Spin conditions in density-matrix bounds: PNP⁺, (6e, 6o)

The model geometry, chosen for the triplet, is linear, with these bond lengths in Å: each P–N 1.57. H is the Coulomb Hamiltonian of 6 electrons in the 6 natural orbitals of a CASSCF/cc-pVDZ solution, averaged equally over ³B₁g and ¹Ag, with 15 inner orbitals (6 ag, 1 b₂g, 1 b₃g, 5 b₁u, 1 b₂u, 1 b₃u) kept full. This finite model is defined by its integrals in double precision, and its lower bounds say nothing about the continuum.

Orbitals (D2h labels; main atomic weights):
1 (b₂u), 2 (b₃u): π(P–N); N 2p 66%, P 3p 33%
3 (b₂g), 4 (b₃g): nonbonding π; P 3p 99%
5 (b₂u), 6 (b₃u): π*(P–N); P 3p 65%, N 2p 34%

The determinant Φ with occupations |221100⟩ and unpaired spins up lies at −735.5971 hartree. E is H's lowest triplet eigenvalue, in millihartree (mEh) from there, and −E will be called the correlation energy. How much does each way of imposing the spin tighten the lower bound, and can the bounds order the triplet and the singlet of this H?

Energy bounds are rounded outwards (lower ones down, upper ones up). The gaps and percentages that follow come from the printed numbers.

⟨H⟩ is linear in the one- and two-electron density matrices (the moments), so its minimum under conditions that every state obeys is a lower bound, here certified in interval arithmetic. The minimizing moments are called the optimum. With annihilators a, occupations n = a†a and their total N, ⟨B†B⟩ ≥ 0 for any linear combination B of monomials aa (D), a†a† (Q) or a†a (G). For aaa (T1) or a†aa (T2), the three-electron terms cancel in ⟨B†B + BB†⟩ ≥ 0. T2′ is ⟨B†B + CC†⟩ ≥ 0, where C is of type a†aa and B adds single annihilators to it.

Full CI (51 ³B₁g functions) gives a state Ψ with the leading weights |221100⟩ 0.877, |121110⟩ 0.028, |211101⟩ 0.028, |111111⟩ 0.020, |021120⟩ 0.014, |201102⟩ 0.014 and occupations 1.912, 1.912, 0.997, 0.997, 0.091, 0.091. Ψ proves E ≤ −95.325 and is numerically exact, so a lower bound's gap to that is its own slack. The lowest singlet (¹Ag, led by |220200⟩ 0.447, |222000⟩ 0.447) is at most −62.118, the lowest quintet (⁵B₁g, led by |121110⟩ 0.466, |211101⟩ 0.466) is at most 129.7 and the lowest septet (⁷B₁g, led by |111111⟩ 1.00) is at most 360.7.

With only ⟨X(N − 6)⟩ = 0, for X = 1 or a†a, every spin is admitted. ⟨X(S_z − 1)⟩ = 0 admits every S ≥ 1. ⟨S²⟩ = 2 on spin-averaged moments admits mixtures, such as 2/3 singlet and 1/3 quintet (2/3×0 + 1/3×6 = 2). Those trial states give 2/3×(−62.118) + 1/3×129.7 ≈ 1.8, which is above E, so this mixture does no harm. One can also fix ⟨S²⟩ together with any S_z of the triplet. In the top component, S_z = 1, which is Ψ's and has 4 ↑ and 2 ↓ electrons, ⟨S₋S₊⟩ = 2 − 1×2 = 0, so ⟨XS₊⟩ = 0 as well.

Lower bounds on E, with gaps over the correlation energy:
imposed | moments | DQG | DQG+T1 | DQG+T1+T2′ | seconds | ⟨S²⟩ at DQG
no spin | 117 | −122.2 (28%) | −108.59 (14%) | −99.23 (4.1%) | 0.03/0.05/0.2 | 1.61
S², averaged | 117 | −118.3 (24%) | −106.64 (12%) | −99.22 (4.1%) | 0.03/0.05/0.2 | 2.00
S_z = 1 alone | 274 | −102.28 (7.3%) | −98.50 (3.3%) | −96.284 (1.0%) | 0.07/0.2/0.7 | 2.00
S², S_z = 0 | 274 | −116.3 (22%) | −104.54 (9.7%) | −98.45 (3.3%) | 0.07/0.1/0.7 | 2.00
S², S_z = 1, S₊ | 274 | −102.10 (7.1%) | −98.47 (3.3%) | −96.229 (0.95%) | 0.08/0.2/0.7 | 2.00

The top component closes 71% of the averaged DQG gap.

With S_z = 1 alone, the DQG optimum breaks ⟨XS₊⟩ = 0 for X = a†₃↓a₃↑.
term of XS₊ | Ψ | that optimum
a†₁↑a†₃↓a₃↑a₁↓ | −0.003 | −0.004
a†₂↑a†₃↓a₃↑a₂↓ | −0.011 | −0.012
n₃↓ − n₃↑n₃↓ | 0.018 | 0.025
a†₃↓a†₄↑a₄↓a₃↑ | 0.009 | 0.009
a†₃↓a†₅↑a₅↓a₃↑ | −0.003 | −0.002
a†₃↓a†₆↑a₆↓a₃↑ | −0.010 | −0.009
sum | 0.000 | 0.007

Even in the top component, the DQG optimum violates T1, for example on orbitals 3, 4 [nonbonding π] and 5, 6 [π*(P–N)]. Take B₁ = a₆↑a₅↑a₄↓ and B₂ = a₄↓a₄↑a₃↑ (braces are anticommutators).
rounded mean of | Ψ | DQG
{B₁†, B₁} = n₄↓n₅↑n₆↑ + (1−n₄↓)(1−n₅↑)(1−n₆↑) = 1 − n₄↓ − n₅↑ − n₆↑ + n₄↓n₅↑ + n₄↓n₆↑ + n₅↑n₆↑ | 0.891 | 0.884
{B₂†, B₂} = n₃↑n₄↑n₄↓ + (1−n₃↑)(1−n₄↑)(1−n₄↓) | 0.004 | 0.002
{B₁†, B₂} = [n₄↓ + (1−n₄↓)]a†₅↑a†₆↑a₄↑a₃↑ = a†₅↑a†₆↑a₄↑a₃↑ | 0.055 | 0.085
In the last column the cross term's size exceeds the Cauchy–Schwarz limit √(0.884×0.002) = 0.042. For B = B₁ − 7B₂, ⟨B†B + BB†⟩ = 0.884 + 49×0.002 − 14×0.085 = −0.208, against 0.317 in Ψ. Alone, this 2×2 block gives E ≥ −101.99, closing 1.6% of the gap.

There too, the DQG optimum violates T2, for example on orbitals 3, 4 [nonbonding π] and 5, 6 [π*(P–N)]. Take B₁ = a†₄↑a₆↑a₃↓ and B₂ = a†₅↑a₃↓a₃↑.
rounded mean of | Ψ | DQG
{B₁†, B₁} = n₃↓(1−n₄↑)n₆↑ + (1−n₃↓)n₄↑(1−n₆↑) = n₄↑ − n₃↓n₄↑ + n₃↓n₆↑ − n₄↑n₆↑ | 0.920 | 0.914
{B₂†, B₂} = n₃↑n₃↓(1−n₅↑) + (1−n₃↑)(1−n₃↓)n₅↑ | 0.004 | 0.003
{B₁†, B₂} = −[n₃↓ + (1−n₃↓)]a†₅↑a†₆↑a₄↑a₃↑ = −a†₅↑a†₆↑a₄↑a₃↑ | −0.055 | −0.085
In the last column the cross term's size exceeds the Cauchy–Schwarz limit √(0.914×0.003) = 0.052. For B = B₁ + 8B₂, ⟨B†B + BB†⟩ = 0.914 + 64×0.003 − 16×0.085 = −0.254, against 0.296 in Ψ. Alone, this 2×2 block gives E ≥ −102.07, closing 0.4% of the gap.

With averaged moments, the DQG optimum violates T1, for example on orbitals 2 [π(P–N)], 3 [nonbonding π] and 6 [π*(P–N)]. For B = a₆↑a₃↑a₂↑, {B†, B} = n₂↑n₃↑n₆↑ + (1−n₂↑)(1−n₃↑)(1−n₆↑) = 1 − n₂↑ − n₃↑ − n₆↑ + n₂↑n₃↑ + n₂↑n₆↑ + n₃↑n₆↑ has the mean 0.002 in the averaged Ψ, but −0.005 in that optimum.

The singlet is bounded with averaged moments and ⟨S²⟩ = 0. With the top component's bounds and the two trial energies, that encloses its height above the triplet.
conditions | singlet ≥ | at least | at most
DQG | −97.0 | −97.0 − (−95.325) = −1.675 | −62.118 − (−102.10) = 39.982
DQG+T1 | −77.48 | −77.48 − (−95.325) = 17.845 | −62.118 − (−98.47) = 36.352
DQG+T1+T2′ | −66.94 | −66.94 − (−95.325) = 28.385 | −62.118 − (−96.229) = 34.111
DQG+T1 proves that the triplet is the lower of the two in these orbitals, and the last rung pins the splitting to a width of 5.726, or 17% of the trial energies' difference.